The first gap of the optical superlattice 0.6 cos 2x + 0.6 cos 4x

An atom on the infinite line has H = −d²/dx² + V with V = 0.6 cos 2x + 0.6 cos 4x, of period π, in recoil units. Bound the gap between bands 1 and 2.

Bounds are rounded outwards (lower ones down, upper ones up). Percentages, and bounds on the gap for this V, come from the printed numbers.

V is even, so by Floquet theory gap n lies between the levels aₙ and bₙ that grow out of cos nx and sin nx. Here they are a₁ and b₁, of antiperiod π. Subdividing the period proves V ≥ v = −0.676, against −1.2 from the amplitudes alone.

a₁ is the lowest level among cos x, cos 3x, cos 5x, …, where
V cos x = 0.3 cos x + 0.6 cos 3x + 0.3 cos 5x
V cos 3x = 0.6 cos x + 0.3 cos 5x + 0.3 cos 7x
V cos 5x = 0.3 cos x + 0.3 cos 3x + 0.3 cos 7x + 0.3 cos 9x
Twice the mean of f(H − E)g, for f and g up to cos 5x, is the matrix

  [1.3 − E, 0.6, 0.3]
  [0.6, 9 − E, 0.3]
  [0.3, 0.3, 25 − E]

At E = 1.2504 its pivots in Gaussian elimination (exact in sign) are 0.0496, 0.492 and −0.612. As one is negative, min–max gives a₁ < 1.2504. On the omitted waves H − E ≥ q² + v − E, where q ≥ 7 is the wave number. So the Schur complement is at least the matrix minus Σ uuᵀ/(q² + v − E), with u each wave's column of couplings. For the lower bound take E = 1.2503:

omitted | u | denominator
cos 7x | (0, 0.3, 0.3) | 49 − 0.676 − 1.2503 = 47.0737
cos 9x | (0, 0, 0.3) | 81 − 0.676 − 1.2503 = 79.0737

The entries that change are
(2, 2): 7.7497 − 0.09/47.0737 ≈ 7.747788
(2, 3): 0.3 − 0.09/47.0737 ≈ 0.298088
(3, 3): 23.7497 − 0.09/47.0737 − 0.09/79.0737 ≈ 23.746650

The pivots become 0.0497, 0.504 and 0.0322. As none is negative, a₁ ≥ 1.2503.

b₁ is the lowest level among sin x, sin 3x, sin 5x, …, where
V sin x = −0.3 sin x + 0.3 sin 5x
V sin 3x = 0.3 sin 5x + 0.3 sin 7x
V sin 5x = 0.3 sin x + 0.3 sin 3x + 0.3 sin 7x + 0.3 sin 9x
Up to sin 5x the matrix is

  [0.7 − E, 0, 0.3]
  [0, 9 − E, 0.3]
  [0.3, 0.3, 25 − E]

At E = 0.6963 its pivots are 0.00370, 8.30 and −0.0315. As one is negative, b₁ < 0.6963. For the lower bound take E = 0.6962:

omitted | u | denominator
sin 7x | (0, 0.3, 0.3) | 49 − 0.676 − 0.6962 = 47.6278
sin 9x | (0, 0, 0.3) | 81 − 0.676 − 0.6962 = 79.6278

The entries that change are
(2, 2): 8.3038 − 0.09/47.6278 ≈ 8.30191
(2, 3): 0.3 − 0.09/47.6278 ≈ 0.29811
(3, 3): 24.3038 − 0.09/47.6278 − 0.09/79.6278 ≈ 24.30078

The pivots become 0.00380, 8.30 and 0.606. As none is negative, b₁ ≥ 0.6962.

So 0.554 ≤ a₁ − b₁ ≤ 0.5542. With other numbers of waves in each sector:

waves | b₁ | a₁ | uncertainty/gap | time
1 | [0.6961, 0.7001] | [1.245, 1.301] | 11% | 7 ms
2 | [0.6961, 0.7001] | [1.2502, 1.2536] | 1.3% | 2 ms
3 | [0.69629476, 0.69629521] | [1.250304, 1.250320] | 0.0030% | 2 ms
4 | [0.69629477, 0.69629495] | [1.25030458, 1.25030473] | 6.0×10⁻⁵% | 2 ms

The gap therefore lies in [0.55400963, 0.55400996]. Against a₁ ≈ 1.250304583 (from a more precise calculation), the upper bound from three waves, 1.250319444, is 0.000014861 too high and the lower one, 1.250304356, is 0.000000227 too low. Using the smallest denominator throughout would leave it 0.000000332 too low. Aronszajn's projection of V − v on the same waves leaves it 0.000000109 too low.

A band's Wannier function is centred on x = 0 if its two edges have the same parity, and on π/2 otherwise (Kohn, Zak). Certified with up to 24 waves, and rounded outwards:

band | bottom | top | centre
1 | a₀ ≥ −0.052 | b₁ ≤ 0.697 | π/2
2 | a₁ ≥ 1.250 | b₂ ≤ 3.691 | π/2
3 | a₂ ≥ 4.328 | b₃ ≤ 8.993 | π/2

Changing one amplitude:

amplitude of cos 4x | a₁ − b₁
−0.6 | [0.643, 0.644]
0 | [0.599, 0.600]
0.3 | [0.576, 0.577]
0.6 | [0.554, 0.555]
1.2 | [0.508, 0.509]
1.8 | [0.464, 0.465]